Ground-state phase diagram of the hard-core lattice gas on the hcp lattice

The infinite hcp lattice consists of the integer points (x, y, z) with x − y ≡ 0 mod 3 for even z and x − y ≡ 1 mod 3 for odd z, with metric R² = x² + xy + y² + 2z². Each site has an occupation n = 0 or 1, and H = Σ V nᵢnⱼ − Σ μ nᵢ, counting each pair once, with couplings labelled by symmetry class. No two particles may form a pair of class 1 or 1′.

class | R² | example | pairs per site
1 | 3 | (0,0,0) to (1,1,0), Δz = 0 | 3
1′ | 3 | (0,0,0) to (1,0,1), Δz = ±1 | 3
2 | 6 | (0,0,0) to (0,2,1) | 3
4 | 9 | (0,0,0) to (2,1,1), Δz = ±1 | 6

Bound the ground-state energy per site, E₀, for all real V₂, V₄ and μ.

With spatial averages θ = ⟨n⟩ and P = ⟨nᵢnⱼ⟩, the energy per site is E = −μθ + 3V₂P₂ + 6V₄P₄. An inequality that holds in every state of a small cluster can be averaged over all the cluster's symmetry images. That makes it a linear constraint on these moments in any configuration, periodic or not. Below, a, b, c, … are the values on a cluster's sites, in order, and brackets give the classes of their pairs.

On the right triangle a (0,0,0), b (2,1,1), c (0,2,1) [bc excluded; ac in class 2; ab in 4], the integer N = b+c−a has ⟨N⟩ = θ and ⟨N²⟩ = 3θ − 2P₂ − 2P₄, so N(N−1) ≥ 0 gives L₁ = θ − P₂ − P₄ ≥ 0.
On the tetrahedron a (0,0,0), b (0,3,0), c (1,0,1), d (−1,1,1) [ac, ad, cd excluded; bc, bd in 4; ab in a further class 4′, with R² = 9], N = a−b+c+d has ⟨N⟩ = 2θ and ⟨N²⟩ = 4θ − 4P₄ − 2P₄′, so N(N−1) ≥ 0 gives θ − 2P₄ − P₄′ ≥ 0. On the tetrahedron a (2,−1,0), b (0,0,0), c (3,0,0), d (0,2,1) [ab, ac excluded; bd in 2; ad, cd in 4; bc in 4′], N = a+b+c−d has ⟨N⟩ = 2θ and ⟨N²⟩ = 4θ − 2P₂ − 4P₄ + 2P₄′, so N(N−1) ≥ 0 gives θ − P₂ − 2P₄ + P₄′ ≥ 0. Adding these two cancels P₄′ and leaves L₂ = 2θ − P₂ − 4P₄ ≥ 0.
On the regular octahedron a (0,0,0), b (1,1,0), c (−1,2,0), d (1,0,1), e (−1,1,1), f (0,2,1) [ab, ac, ad, ae, bc, bd, bf, ce, cf, de, df, ef excluded; af, be, cd in 2], N = a+b+c+d+e+f has ⟨N⟩ = 6θ and ⟨N²⟩ = 6θ + 6P₂, so (N−1)(N−2) ≥ 0 gives L₃ = 1 − 6θ + 3P₂ ≥ 0.
On a (0,0,0), b (1,1,0), c (−1,2,0), d (1,0,1), e (2,1,1), f (0,2,1) [ab, ac, ad, bc, bd, be, bf, cf, de, df, ef excluded; af, cd in 2; ae, ce in 4], N = a+b+c+d+e+f has ⟨N⟩ = 6θ and ⟨N²⟩ = 6θ + 4P₂ + 4P₄, so (N−1)(N−2) ≥ 0 gives L₄ = 1 − 6θ + 2P₂ + 2P₄ ≥ 0.

These, with the obvious P₂ ≥ 0 and P₄ ≥ 0, enclose a polytope with 5 vertices. As E is linear, its least value at a vertex bounds E₀ from below.

vertex | k with Lₖ = 0 | θ | P₂ | P₄ | E
I | 1, 2 | 0 | 0 | 0 | 0
II | 3, 4 | 1/6 | 0 | 0 | −μ/6
III | 1, 4 | 1/4 | 1/4 | 0 | (3V₂ − μ)/4
IV | 1, 2, 3, 4 | 1/4 | 1/6 | 1/12 | (2V₂ + 2V₄ − μ)/4
V | 2, 3 | 1/6 | 0 | 1/12 | (3V₄ − μ)/6

Periodic structures realize these:
I: the empty lattice.
II: particles only where 2x + 3z ≡ 0 mod 6 (6-site cell, space group P-62m).
III: particles only at (0,0,0), (0,2,1), with periods (0,0,2), (2,2,0), (−2,4,0) (8-site cell, D0₁₉ order).
IV: particles only where y + 2z ≡ 0 mod 4 (8-site cell, space group Pmmn).
V: particles only where 4x − y ≡ 0, 7 mod 18 (12-site cell, space group P2₁/m).

As all 5 are realized, the bound is always exact. A realized vertex is a ground state wherever no adjacent vertex (in brackets) is lower:
I: μ ≤ 0 (II), 3V₂ ≥ μ (III), 2V₂ + 2V₄ ≥ μ (IV), 3V₄ ≥ μ (V).
II: μ ≥ 0 (I), 9V₂ ≥ μ (III), 6V₂ + 6V₄ ≥ μ (IV), V₄ ≥ 0 (V).
III: μ ≥ 3V₂ (I), μ ≥ 9V₂ (II), 2V₄ ≥ V₂ (IV).
IV: μ ≥ 2V₂ + 2V₄ (I), μ ≥ 6V₂ + 6V₄ (II), V₂ ≥ 2V₄ (III), μ ≥ 6V₂ (V).
V: μ ≥ 3V₄ (I), V₄ ≤ 0 (II), 6V₂ ≥ μ (IV).

The last table starts from the box in which each moment has its own range, and admits the Lₖ by cluster size. It counts the region's vertices and those that a structure realizes. The searches whose results were kept took 0.08 s, with candidate clusters and inequalities already listed.

inequalities | vertices | realized | relative volume
none | 8 | 1 | 1040
up to 3 sites | 4 | 1 | 173
up to 4 sites | 5 | 1 | 115
up to 6 sites | 5 | 5 | 1.00